The mean repulsion in the lowest ³D level of Ar¹⁴⁺, from bounds on energies

Ar¹⁴⁺ has four electrons around a clamped point nucleus of charge Z = 18. In the continuum, H = Σᵢ(pᵢ²/2 − 18/rᵢ) + Σᵢ<ⱼ 1/rᵢⱼ hartree. The sector ³D has spin 1, L = 2 and even parity, with multiplets at E₁ ≤ E₂ ≤ …. Enclose the mean of A = Σᵢ<ⱼ 1/rᵢⱼ in the exact state at E₁.

Bounds are rounded outwards (lower ones down, upper ones up), with the last percentage rounded down. Widths and that percentage come from the printed numbers.

Let E(s) be the lowest ³D level of H + sA. Using the exact state as a trial function for it gives E(s) ≤ E₁ + s⟨A⟩. So an upper bound on E₁ and a lower bound on E(s) confine ⟨A⟩, from below if s > 0 and from above if s < 0. With 320 Gaussians exp(−Σ aᵢⱼ rᵢ·rⱼ) times (uₓ + iu_y)(vₓ + iv_y), with u and v linear in the rᵢ, projected on ³D, E₁ ≤ −359.2172. That state has ⟨A⟩ = 22.443, which isn't a bound. A separate calculation gives E₁ ≥ −359.236 and E₂ ≥ −358.367.

The free step is s = −1, where the sector begins with 1s²2s3d and 1s²2p3p at −382.5. It gives ⟨A⟩ ≤ 23.283. For comparison, unscreened orbitals (98.2% 1s²2s3d and 1.8% 1s²2p3p) have 1.3399Z = 24.118.

Smaller steps need Temple's inequality, and so a lower bound ρ on the second level of H + sA. For s > 0, A ≥ 0 lets ρ stay at −358.367. For s < 0, H + sA = (1 − |s|)H + |s|(H − A), so ρ = −358.367(1 − |s|) − 382.5|s| will do. We reoptimize the Gaussians for each s, and use the form of the inequality that weights the residual by inverse kinetic energy, in ball arithmetic. The sixth column is the width of E(s)'s enclosure divided by the size of s.
s | ρ | E(s) ≤ | E(s) ≥ | ⟨A⟩ | width per step | seconds
−0.02 | −358.850 | −359.6664 | −359.7508 | ≤ 26.68 | 4.2 | 240
−0.005 | −358.488 | −359.3294 | −359.4120 | ≤ 39.0 | 17 | 270
−0.002 | −358.416 | −359.2621 | −359.3442 | ≤ 63.5 | 41 | 280
0.002 | −358.367 | −359.1723 | −359.2593 | ≥ −21.1 | 44 | 270
0.005 | −358.367 | −359.1050 | −359.2000 | ≥ 3.4 | 19 | 260
0.02 | −358.367 | −358.7687 | −358.9449 | ≥ 13.61 | 8.8 | 220

The best steps are 0.02 and −1, so 13.61 ≤ ⟨A⟩ ≤ 23.283, a width of 43% of 22.443. At s = 0 the same inequality gives E₁ ≥ −359.3025, a width of only 0.085.

With −359.236 ≤ E₁ ≤ −359.2172, the virial theorem 2E₁ = ⟨A⟩ − 18⟨Σ1/rᵢ⟩ puts ⟨Σ1/rᵢ⟩ in [40.66, 41.21], against 42.50 without repulsion. By Jensen's inequality the mean distance between two electrons is at least 6/23.283 ≥ 0.257, and the trial state's is 0.510. The unscreened 24.118 is at least 3.5% too high.